Ground-state bootstrap of a loop of four Josephson junctions

Superconducting islands 1, 2 and 3 and the ground, 0, are joined by the junctions 1–0 (area 0.5), 1–3 (two pairs at a time), 2–0 (area 0.5) and 2–3 (area 0.5, two pairs at a time, flux phase π/2). A junction of the default area, 1, has capacitance C and Josephson energy 15, in units of e²/2C. A further capacitance 2C joins 1–3. H = 4nᵀc⁻¹n + V, where c is the capacitance matrix in units of C, nⱼ = −i ∂/∂φⱼ counts Cooper pairs, with no cut-off, and
  V = −7.5 cos φ₁ − 7.5 cos φ₂ − 15 cos(2φ₁ − 2φ₃) + 7.5 sin(2φ₂ − 2φ₃).
Bound the ground energy E₀ on both sides.

Bounds are rounded outwards (lower ones down, upper ones up). Gaps and growth factors come from the printed numbers.

Here c = [3.5, 0, −3; 0, 1, −0.5; −3, −0.5, 3.5], so the charging energy is (104n₁² + 96n₁n₂ + 192n₁n₃ + 104n₂² + 112n₂n₃ + 112n₃²)/19. The ground state is invariant under φ₃ → φ₃ + π. For an angle θ, write i[H, θ] = 2κm with [θ, m] = i, and V′ = i[m, V]. The stationarity of m sin tθ is the recursion 2κt⟨m cos tθ m⟩ = ⟨V′ sin tθ⟩ − ½κt³⟨cos tθ⟩. For instance, at t = 1:
  θ = 2φ₁ − 2φ₃: κ = 96/19, m = (n₁ − n₂ − 2n₃)/6, V′ = 1.25 sin φ₁ − 1.25 sin φ₂ + 15 sin(2φ₁ − 2φ₃) + 2.5 cos(2φ₂ − 2φ₃)
    ⟨m cos θ m⟩ = (1140 + 95⟨cos(φ₁ − 2φ₃)⟩ − 384⟨cos(2φ₁ − 2φ₃)⟩ + 190⟨sin(2φ₁ − 2φ₂)⟩ − 95⟨cos(3φ₁ − 2φ₃)⟩ + 95⟨cos(2φ₁ + φ₂ − 2φ₃)⟩ − 95⟨cos(2φ₁ − φ₂ − 2φ₃)⟩ − 1140⟨cos(4φ₁ − 4φ₃)⟩ + 190⟨sin(2φ₁ + 2φ₂ − 4φ₃)⟩)/1536
  θ = φ₁: κ = 104/19, m = (13n₁ + 6n₂ + 12n₃)/13, V′ = (195 sin φ₁ + 90 sin φ₂ + 60 sin(2φ₁ − 2φ₃) − 180 cos(2φ₂ − 2φ₃))/26
    ⟨m cos θ m⟩ = (3705 − 2704⟨cos φ₁⟩ − 3705⟨cos 2φ₁⟩ − 1710⟨cos(φ₁ + φ₂)⟩ + 1710⟨cos(φ₁ − φ₂)⟩ + 1140⟨cos(φ₁ − 2φ₃)⟩ − 1140⟨cos(3φ₁ − 2φ₃)⟩ − 3420⟨sin(φ₁ + 2φ₂ − 2φ₃)⟩ − 3420⟨sin(φ₁ − 2φ₂ + 2φ₃)⟩)/10816

For a real periodic F, H is the local energy ε = (H exp F)/exp F plus a positive form in the operators ∂ⱼ − ∂ⱼF. Take
  F = 0.6 cos φ₁ + 0.6 cos φ₂ + 1.1 cos(2φ₁ − 2φ₃) − 0.3 sin(2φ₂ − 2φ₃)
  ∂₁F = −0.6 sin φ₁ − 2.2 sin(2φ₁ − 2φ₃)
  ∂₂F = −0.6 sin φ₂ − 0.6 cos(2φ₂ − 2φ₃)
  ∂₃F = 2.2 sin(2φ₁ − 2φ₃) + 0.6 cos(2φ₂ − 2φ₃)
  ε = (−5712 − 4005 cos φ₁ − 4005 cos φ₂ + 936 cos 2φ₁ + 864 cos(φ₁ + φ₂) − 864 cos(φ₁ − φ₂) + 936 cos 2φ₂ − 528 cos(φ₁ − 2φ₃) + 864 sin(φ₂ − 2φ₃) − 8970 cos(2φ₁ − 2φ₃) − 528 sin(2φ₁ − 2φ₂) + 885 sin(2φ₂ − 2φ₃) + 528 cos(3φ₁ − 2φ₃) − 528 cos(2φ₁ + φ₂ − 2φ₃) + 528 cos(2φ₁ − φ₂ − 2φ₃) + 864 sin(φ₁ + 2φ₂ − 2φ₃) + 864 sin(φ₁ − 2φ₂ + 2φ₃) − 864 sin(3φ₂ − 2φ₃) + 2904 cos(4φ₁ − 4φ₃) − 528 sin(2φ₁ + 2φ₂ − 4φ₃) − 936 cos(4φ₂ − 4φ₃))/950
A sum of squares proves ε ≥ −21.6, so E₀ ≥ −21.6.

At level L, an operator O combines products of up to L of V's exponentials, and of up to L − 1 with one nⱼ. Every state has ⟨O†O⟩ ≥ 0, and the ground state is stationary and has ⟨O†[H, O]⟩ ≥ 0 too. The least and greatest ⟨H⟩ that they allow bound E₀, by exactly checked semidefinite duals. The gap is from the lower bound to the best trial energy, relative to the energy gained from V, −E₀ ≈ 17.8.

L | operators | lower, from ⟨O†O⟩ alone | lower | upper | gap | seconds
1 | 12 | −21.3 | −20.4 | none | 0.14 | 0.1
2 | 68 | −17.96 | −17.887 | −8.8 | 0.0037 | 68

Trial states give E₀ ≤ −7.4 (a product state) and E₀ ≤ −17.822 (all |nⱼ| ≤ 13). With constraints left out at level 2:

restriction | lower | distance from the best trial energy grows by
no exponential multiplies an nⱼ | −18.18 | ×5.5
only multiples of one term's angle | −18.08 | ×4.0
no new operator uses φ₂ | −18.16 | ×5.2

The constraints bound other means too. The last two columns are uncertified.

mean of | certified at level 2, with ⟨H⟩ ≤ the trial energy | an optimum of ⟨O†O⟩ ≥ 0 at level 1 | product state
cos φ₁ | [0.690, 0.726] | 0.76 | 0.77
cos(2φ₁ − 2φ₃) | [0.785, 0.799] | 0.80 | 0.12

Second-order perturbation theory gives −33.8, which is provably too low. The harmonic approximation min V + ½Σω, with min V ≈ −36.534 and ω ≈ 10.65, 12.48, 19.01, gives −15.464, which is provably too high.